Bounds on Li₂H₂⁶⁺ (butterfly, R = 1.25 bohr) carried over from other molecules

Two electrons move in the continuum around fixed nuclei: two equilateral triangles of side R share the edge H(1)–H(2) and have their tips at Li(1) and Li(2), with a dihedral angle of 120°, where R = 1.25. In atomic units Ĥ = h₁ + h₂ + 1/r₁₂, with h = −∇²/2 − 1/r_H(1) − 1/r_H(2) − 3/r_Li(1) − 3/r_Li(2). Energies omit the nuclear repulsion, 1/1.25 + 4·3/1.25 + 9/1.875 = 15.2. The point group is C2v, with H(1) at (0.63, 0, −0.41), H(2) at (−0.63, 0, −0.41), Li(1) at (0, 0.94, 0.14) and Li(2) at (0, −0.94, 0.14). How well do certified results for other charges and sizes bound the energy E of its lowest singlet and triplet, with no new integral?

Bounds are rounded outwards (lower ones down, upper ones up), with L/κ and its weighted sum rounded down and the cost of missing charge up. Percentages come from the printed numbers.

Let another molecule have the certified lower bound L, and fit on some of these centres when enlarged κ times. Scaling gives κT − ΣZ/r + 1/r₁₂ ≥ L/κ with its charges Z, where T is the kinetic energy. Averaging over equivalent placings shares those charges out. From a library of solved molecules of comparable charge and size, a linear program picks some, with weights w that use no more repulsion than Ĥ has (Σw ≤ 1), and leave a share t = 1 − Σwκ ≥ 0 of T. If charges totalling z are missing once w is rounded down, they and tT are bounded like a hydrogenic atom, which costs z²/t for singlets and 5z²/(8t) for triplets. Then E is at least Σ wL/κ less that cost. Each row names a molecule, its charges and the centres that it is put on, and κ is the first two centres' distance here over that in the molecule (rounded up if irrational).

singlets of diatomics | L | κ | Z at H(1) | Z at Li(1) | L/κ | w
B₂⁸⁺ (5, 5) on H(1), H(2) | −34.558 | 1.25/1 = 1.25 | 5 | 0 | −27.647 | 0.2
C₂¹⁰⁺ (6, 6) on Li(1), Li(2) | −44.857 | 1.875/1.25 = 1.5 | 0 | 6 | −29.905 | 0.5
weighted sum |  | 1 | 1 | 3 | −20.4819 | 0.7

No charge is missing, so E ≥ −20.4819.

singlets of up to three centres | L | κ | Z at H(1) | Z at Li(1) | L/κ | w
Li₂⁴⁺ (3, 3) on Li(1), Li(2) | −11.539 | 1.875/2 = 0.9375 | 0 | 3 | −12.309 | 0.493
B₂⁸⁺ (5, 5) on Li(1), Li(2) | −32.327 | 1.875/1.25 = 1.5 | 0 | 5 | −21.552 | 0.018
C₂¹⁰⁺ (6, 6) on Li(1), Li(2) | −44.857 | 1.875/1.25 = 1.5 | 0 | 6 | −29.905 | 0.154
Li₃⁷⁺ (3, 3, 3) on H(1), H(2), Li(1) | −17.318 | 1.25/1.5 = 5/6 | 3 | 1.5 | −20.782 | 0.333
weighted sum |  | 0.9976875 | 0.999 | 2.9925 | −17.9821 | 0.998

With z = 2·0.001 + 2·0.0075 and t = 0.0023125, E ≥ −17.9821 − 0.1250 = −18.1071.

singlets of up to four centres | L | κ | Z at H(1) | Z at Li(1) | L/κ | w
He₂H₂⁴⁺ (1, 1, 2, 2) on H(1), H(2), Li(1), Li(2) | −8.427 | 1.25/1.5 = 5/6 | 1 | 2 | −10.113 | 0.5
He₄⁶⁺ (2, 2, 2, 2) on H(1), H(2), Li(1), Li(2) | −14.181 | 1.25/1.25 = 1 | 2 | 2 | −14.181 | 0.25
C₂¹⁰⁺ (6, 6) on Li(1), Li(2) | −44.857 | 1.875/1.25 = 1.5 | 0 | 6 | −29.905 | 1/12
C₂¹⁰⁺ (6, 6) on Li(1), Li(2) | −43.354 | 1.875/1.5 = 1.25 | 0 | 6 | −34.684 | 1/6
weighted sum |  | 1 | 1 | 3 | −16.8745 | 1

No charge is missing, so E ≥ −16.8745. From above, the library's best singlet trial function for this shape, that of He₂H₂⁴⁺ (1, 1, 2, 2) on H(1), H(2), Li(1), Li(2), with κ = 5/6, has T ≤ 3.161, 1/r₁₂ ≤ 0.679 and Σ1/r ≥ 1.686 at H(1)/H(2) and 2.222 at Li(1)/Li(2), so E ≤ 3.161/(5/6)² + (0.679 − 2·1.686 − 6·2.222)/(5/6) ≤ −14.678.

triplets of diatomics | L | κ | Z at H(1) | Z at Li(1) | L/κ | w
B₂⁸⁺ (5, 5) on H(1), H(2) | −34.001 | 1.25/1 = 1.25 | 5 | 0 | −27.201 | 0.2
C₂¹⁰⁺ (6, 6) on Li(1), Li(2) | −44.837 | 1.875/1.25 = 1.5 | 0 | 6 | −29.892 | 0.5
weighted sum |  | 1 | 1 | 3 | −20.3862 | 0.7

No charge is missing, so E ≥ −20.3862.

triplets of up to three centres | L | κ | Z at H(1) | Z at Li(1) | L/κ | w
Li₂⁴⁺ (3, 3) on Li(1), Li(2) | −11.508 | 1.875/2 = 0.9375 | 0 | 3 | −12.276 | 1/9
B₂⁸⁺ (5, 5) on Li(1), Li(2) | −32.235 | 1.875/1.25 = 1.5 | 0 | 5 | −21.490 | 1/6
C₂¹⁰⁺ (6, 6) on Li(1), Li(2) | −44.837 | 1.875/1.25 = 1.5 | 0 | 6 | −29.892 | 2/9
He₃⁴⁺ (2, 2, 2) on H(1), H(2), Li(1) | −7.643 | 1.25/2 = 0.625 | 2 | 1 | −12.229 | 0.5
weighted sum |  | 1 | 1 | 3 | −17.7029 | 1

No charge is missing, so E ≥ −17.7029.

triplets of up to four centres | L | κ | Z at H(1) | Z at Li(1) | L/κ | w
He₂H₂⁴⁺ (1, 1, 2, 2) on H(1), H(2), Li(1), Li(2) | −8.146 | 1.25/1.5 = 5/6 | 1 | 2 | −9.776 | 0.25
He₄⁶⁺ (2, 2, 2, 2) on H(1), H(2), Li(1), Li(2) | −12.888 | 1.25/1.25 = 1 | 2 | 2 | −12.888 | 0.375
Li₂⁴⁺ (3, 3) on Li(1), Li(2) | −10.670 | 1.875/3 = 0.625 | 0 | 3 | −17.072 | 1/6
C₂¹⁰⁺ (6, 6) on Li(1), Li(2) | −44.837 | 1.875/1.25 = 1.5 | 0 | 6 | −29.892 | 5/24
weighted sum |  | 1 | 1 | 3 | −16.3499 | 1

No charge is missing, so E ≥ −16.3499. From above, the library's best triplet trial function for this shape, that of He₂H₂⁴⁺ (1, 1, 2, 2) on H(1), H(2), Li(1), Li(2), with κ = 5/6, has T ≤ 4.117, 1/r₁₂ ≤ 0.511 and Σ1/r ≥ 1.513 at H(1)/H(2) and 2.436 at Li(1)/Li(2), so E ≤ 4.117/(5/6)² + (0.511 − 2·1.513 − 6·2.436)/(5/6) ≤ −14.628.

Solving this system directly shows the losses. In brackets is each bound's distance from the direct upper bound, relative to the ionization energy (the ion's ground energy, from a separate trial function, less this level's upper bound: −8.001 + 15.135 = 7.134 for ¹A₁, −8.001 + 14.996 = 6.995 for ³B₂):

spin | direct enclosure | direct, without electron repulsion | carried lower bounds | carried upper bound
singlet | [−15.1356512, −15.1356176] | −16.016 (12%) | −20.4819 (75%), −18.1071 (42%), −16.8745 (24%) | −14.678 (6.4%)
triplet | [−14.9963111, −14.9962739] | −15.604 (8.7%) | −20.3862 (77%), −17.7029 (39%), −16.3499 (19%) | −14.628 (5.3%)